He⁺ in a spherical cavity with a harmonic potential: hypervirial bounds

In atomic units, H = −½∇² − 2/r + 0.125r² acts in the 3D continuum region r < 3, with ψ = 0 at r = 3. Use moments of the density to locate E, the second level with ℓ = 1, and its force on the wall at r = R = 3, meaning −∂E/∂R at fixed potential. Levels are counted within that sector.

Bounds, including intermediate ones, are rounded outwards (lower ones down, upper ones up). Gaps come from the printed numbers.

With r = 3x and e = 18E, u = r × (radial function) obeys −u″ + Qu = eu, where Q = 2/x² − 12/x + (81/4)x². Let ∫u² dx = 1 and w = u′(1)². For g(0) = 0, the commutator with g∂ + ∂g gives ⟨Dg⟩ = g(1)w, where Dg = ½g‴ + 2(e − Q)g′ − Q′g. So
  g = x: w = 2e + 12⟨1/x⟩ − 81⟨x²⟩
  g = x²: w = 4e⟨x⟩ − 4⟨1/x⟩ + 36 − (243/2)⟨x³⟩
  g = x³: w = 6e⟨x²⟩ − 5 + 60⟨x⟩ − 162⟨x⁴⟩
  g = x⁴: w = 8e⟨x³⟩ + 84⟨x²⟩ − (405/2)⟨x⁵⟩
  g = x⁵: w = 10e⟨x⁴⟩ + 14⟨x²⟩ + 108⟨x³⟩ − 243⟨x⁶⟩
  g = x⁶: w = 12e⟨x⁵⟩ + 40⟨x³⟩ + 132⟨x⁴⟩ − (567/2)⟨x⁷⟩
  g = x⁷: w = 14e⟨x⁶⟩ + 81⟨x⁴⟩ + 156⟨x⁵⟩ − 324⟨x⁸⟩
  g = x⁸: w = 16e⟨x⁷⟩ + 140⟨x⁵⟩ + 180⟨x⁶⟩ − (729/2)⟨x⁹⟩
If Dg > 0 inside and g(1) ≤ 0, the two sides have opposite signs, so no level has that e. Dg is linear in e, so checking two energies excludes all between. The windows below are placed knowing the levels, from local-energy bounds.

g = x + 2x² − 204x³ + 1151x⁴ − 2614x⁵ + 2935x⁶ − 1632x⁷ + 361x⁸ has g(1) = 0 and
  x·Dg = e(2x + 8x² − 1224x³ + 9208x⁴ − 26140x⁵ + 35220x⁶ − 22848x⁷ + 5776x⁸) + 4 + 1092x − 12240x² + 60007x³ − 165155x⁴ + 288276x⁵ − (874259/2)x⁶ + 700182x⁷ − (1664145/2)x⁸ + 528768x⁹ − (263169/2)x¹⁰.
At e = 11 that is 4 + 1114x − 12152x² + 46543x³ − 63867x⁴ + 736x⁵ − (99419/2)x⁶ + 448854x⁷ − (1537073/2)x⁸ + 528768x⁹ − (263169/2)x¹⁰, which stays above 0.81 on 0 < x < 1, coming closest near x = 0.57.
At e = 18 that is 4 + 1128x − 12096x² + 37975x³ + 589x⁴ − 182244x⁵ + (393661/2)x⁶ + 288918x⁷ − (1456209/2)x⁸ + 528768x⁹ − (263169/2)x¹⁰, which stays above 1.1 on 0 < x < 1, coming closest near x = 0.69.
This excludes 11 ≤ e ≤ 18.

g = x + 2x² + 23x³ − 785x⁴ + 3944x⁵ − 8539x⁶ + 9403x⁷ − 5202x⁸ + 1153x⁹ has g(1) = 0 and
  x·Dg = e(2x + 8x² + 138x³ − 6280x⁴ + 39440x⁵ − 102468x⁶ + 131642x⁷ − 83232x⁸ + 20754x⁹) + 4 − 43x + 1380x² − 10805x³ + 84149x⁴ − 369231x⁵ + (1795101/2)x⁶ − 1641092x⁷ + (5312037/2)x⁸ − 3046572x⁹ + 1896129x¹⁰ − 466965x¹¹.
At e = 21 that is 4 − x + 1548x² − 7907x³ − 47731x⁴ + 459009x⁵ − (2508555/2)x⁶ + 1123390x⁷ + (1816293/2)x⁸ − 2610738x⁹ + 1896129x¹⁰ − 466965x¹¹, which stays above 1.4 on 0 < x < 1, coming closest near x = 0.61.
At e = 27 that is 4 + 11x + 1596x² − 7079x³ − 85411x⁴ + 695649x⁵ − (3738171/2)x⁶ + 1913242x⁷ + (817509/2)x⁸ − 2486214x⁹ + 1896129x¹⁰ − 466965x¹¹, which stays above 0.36 on 0 < x < 1, coming closest near x = 0.26.
This excludes 21 ≤ e ≤ 27.

Local-energy bounds show that the second level is the only one between e = 27 and 65, with the next Δ ≈ 55.5 higher. For each degree of g, linear programs extend chains of excluded windows inwards from those two values until the steps become small, each aimed part of the way to the known level and checked exactly. On what is left, any g with g(1) = 1 puts w between the extremes of Dg.
degree | new windows | e ≥ | e ≤ | gap/Δ | w ≥ | w ≤ | seconds
4 | 0 | 27 | 65 | 0.68 | – | – | 0.04
6 | 0 | 27 | 65 | 0.68 | – | – | 0.06
8 | 0 | 27 | 65 | 0.68 | – | – | 0.09
10 | 5 | 34 | 65 | 0.56 | – | – | 0.2
12 | 14 | 36.9 | 38.2 | 0.023 | 75.2 | 77.8 | 0.6
14 | 13 | 37.45 | 37.59 | 0.0025 | 76.23 | 76.51 | 0.7
16 | 17 | 37.5077 | 37.5168 | 1.6e-4 | 76.350 | 76.370 | 1
The best of these give 2.08376 ≤ E ≤ 2.08427, and the force w/(2R³) = w/54 lies between 1.41388 and 1.41426.

The eigenfunction has e ≈ 37.51, ⟨1/x⟩ ≈ 2.513, ⟨x⟩ ≈ 0.5434 and ⟨x²⟩ ≈ 0.3558 (uncertified), so the first relation reads w ≈ 75.02 + 30.16 − 28.82 ≈ 76.4.